A donor in a prolate valley and a magnetic field

The masses along x, y and z are 1, 1 and 10. In effective atomic units H = ½(p_x + A_x)² + ½(p_y + A_y)² + 0.05p_z² − 1/r, with A = 0.25(−y, x, 0) for a field B = 0.5. Enclose E, the lowest level with L_z = m = 0 and even parity under z → −z, in the 3D continuum.

Bounds are rounded outwards (lower ones down, upper ones up). Gaps and percentages come from the printed numbers.

Without the attraction the spectrum starts at E₀ = 0.25, the lowest Landau level.

Lowering every inverse mass to 0.1 and dropping the harmonic term leaves a Coulomb level with n = 1, so E ≥ −1/(2·0.1·1²) ≥ −5.000. The kinetic energy contains 0.05(p_x² + p_y² + p_z²) and 0.45(p_x² + p_y²). Each can take part of the charge, as a Coulomb problem in 3 and 2 dimensions with n ≥ 1 and 1/2. Shares in the ratio 0.1 : 0.225 give E ≥ −1/0.65 ≥ −1.539. From above, the trial function e^(−λr) with nℓ = 1s has ⟨H⟩ = 0.35λ² − λ + 0.0625/λ², and λ = 1.5 gives E ≤ −0.684.

To prove E ≥ ε, show that H − ε has no negative eigenvalue. For a share t of the kinetic energy, write H − ε = [t(p² + λ²)/2 − 1/r] + W. The bracket is diagonal in the Sturmians, which are Coulomb functions with the common exponent λ and ⟨1/r⟩ = 1. Its entries are tλn − 1, with n = radial nodes + ℓ + 1, so only the first few are negative. W is a sum of squares ‖Xψ‖². Projecting each Xψ on a few Sturmians can only lower it, and leaves a finite matrix (Bazley–Fox).

Take t = 0.1, λ = 5.8 and ε = −1.458, so that W = 0.45|p_x − ip_y − 0.25i(x − iy)|² + 0.003125(x² + y²) + 0.001 in this sector, where |X|² means X†X. Drop the last term, which is positive. Let c₁ to c₈ be ψ's coefficients on (nℓ) = 1s, 2s, 3s, 3d, 4s, 4d, 5s, 5d. The bracket is nonnegative on all others, and on these it gives
  −0.42c₁² + 0.16c₂² + 0.74c₃² + 0.74c₄² + 1.32c₅² + 1.32c₆² + 1.9c₇² + 1.9c₈².
Projected on n ≤ 3, the term in |p_x − ip_y − 0.25i(x − iy)|² adds
  1.527(c₁ + 0.5008c₂ − 0.5842c₃ + 0.8358c₄ − 0.3545c₅ + 0.3469c₆ + 0.005679c₇ − 0.004751c₈)²
  + 1.629(c₂ + 0.05961c₃ − 0.02449c₄ − 0.7723c₅ + 0.7560c₆ + 0.01211c₇ − 0.01013c₈)².
The term in x² + y² adds
  3.203e-5(c₁ − 2.121c₂ + 1.732c₃ − 1.225c₄ − 0.5000c₅ + 0.5000c₆)²
  + 8.008e-5(c₂ − 2.449c₃ + (2√3/5)c₄ + 2.121c₅ − 1.273c₆ − 0.6325c₇ + 0.5292c₈)².
The sum has the diagonal 1.11, 2.17, 1.27, 1.81, 2.48, 2.43, 1.90, 1.90. Eliminating c₈ down to c₁ gives the pivots 1.90, 1.90, 2.43, 1.95, 1.71, 0.955, 0.861, 0.021. With no negative pivots, E ≥ −1.458.

Now every square is projected on n ≤ N + 1 and ℓ ≤ max ℓ + 1. The upper bound is Rayleigh–Ritz's on n ≤ N, with its own λ, and both are checked in interval arithmetic.
N | max ℓ | functions | λ | t | lower | upper | gap/binding | seconds, given λ
1 | 0 | 1 | 6 | 0.093 | −1.48 | −0.68 | 0.70 | 0.07
2 | 1 | 2 | 5.5 | 0.099 | −1.43 | −0.68 | 0.66 | 0.06
3 | 2 | 4 | 5 | 0.096 | −0.988 | −0.833 | 0.14 | 0.07
5 | 4 | 9 | 5 | 0.091 | −0.918 | −0.874 | 0.038 | 0.07
7 | 6 | 16 | 5 | 0.09 | −0.9032 | −0.8896 | 0.012 | 0.07
10 | 9 | 30 | 6 | 0.062 | −0.8979 | −0.8932 | 0.0041 | 0.06
14 | 13 | 56 | 8 | 0.035 | −0.89562 | −0.89459 | 9.0e-4 | 0.08
20 | 17 | 108 | 10 | 0.022 | −0.89500 | −0.894759 | 2.1e-4 | 0.09
28 | 21 | 198 | 12 | 0.015 | −0.894840 | −0.8947809 | 5.2e-5 | 0.1
40 | 27 | 378 | 15 | 0.01 | −0.894798 | −0.8947840 | 1.2e-5 | 0.3
55 | 35 | 684 | 20 | 0.0057 | −0.8947883 | −0.8947844 | 3.4e-6 | 1
The binding energy obeys 1.1447844 ≤ E₀ − E ≤ 1.1447883, and relative gaps use its lower end. The earlier lower bounds fall short of the best upper one by 359% (heaviest mass), 56% (split charge) and 49% (the worked projection).

At N = 28 and ε = −0.894840, W = 0.4925|p_x − ip_y − 0.25i(x − iy)|² + 0.00046875(x² + y²) + 0.0425p_z² + 0.06109. Without the term in |p_x − ip_y − 0.25i(x − iy)|², the bound is −16; without x² + y², the bound is −0.89524; without p_z², the bound is −1.25.

Keeping only the lowest angular momenta, at N = 28 and the same λ, with t searched afresh:
max ℓ | its weight in ψ at N = 55 (uncertified) | lower | upper
0 | 0.8352 | −1.63 | −0.68
2 | 0.1396 | −0.981 | −0.841
4 | 0.0211 | −0.907 | −0.882
6 | 0.0034 | −0.8972 | −0.8919
8 | 5.9e-4 | −0.89531 | −0.89414

The best Ritz function's moments (uncertified), with the first trial's in brackets, are ⟨1/r⟩ ≈ 1.89 (1.50), ⟨x² + y²⟩ ≈ 0.841 (0.889), ⟨z²⟩ ≈ 0.0776 (0.444), ⟨p_x² + p_y²⟩ ≈ 1.56 (1.50) and ⟨p_z²⟩ ≈ 3.90 (0.750).

Other levels, bounded the same way:
sector | level | lower | upper | level − E ≥ | ≤
m = 0, odd in z | 1 | −0.3297 | −0.3296 | 0.5650 | 0.5652
m = −1, even in z | 1 | −0.1949 | −0.1947 | 0.6998 | 0.7001
m = −1, odd in z | 1 | −0.0819 | −0.0818 | 0.8128 | 0.8130

Varying B:
B | E₀ | binding at least | at most
0.15 | 0.075 | 0.9947 | 0.9948
0.35 | 0.175 | 1.0834 | 1.0836
0.5 | 0.25 | 1.1447 | 1.1448
0.7 | 0.35 | 1.2204 | 1.2205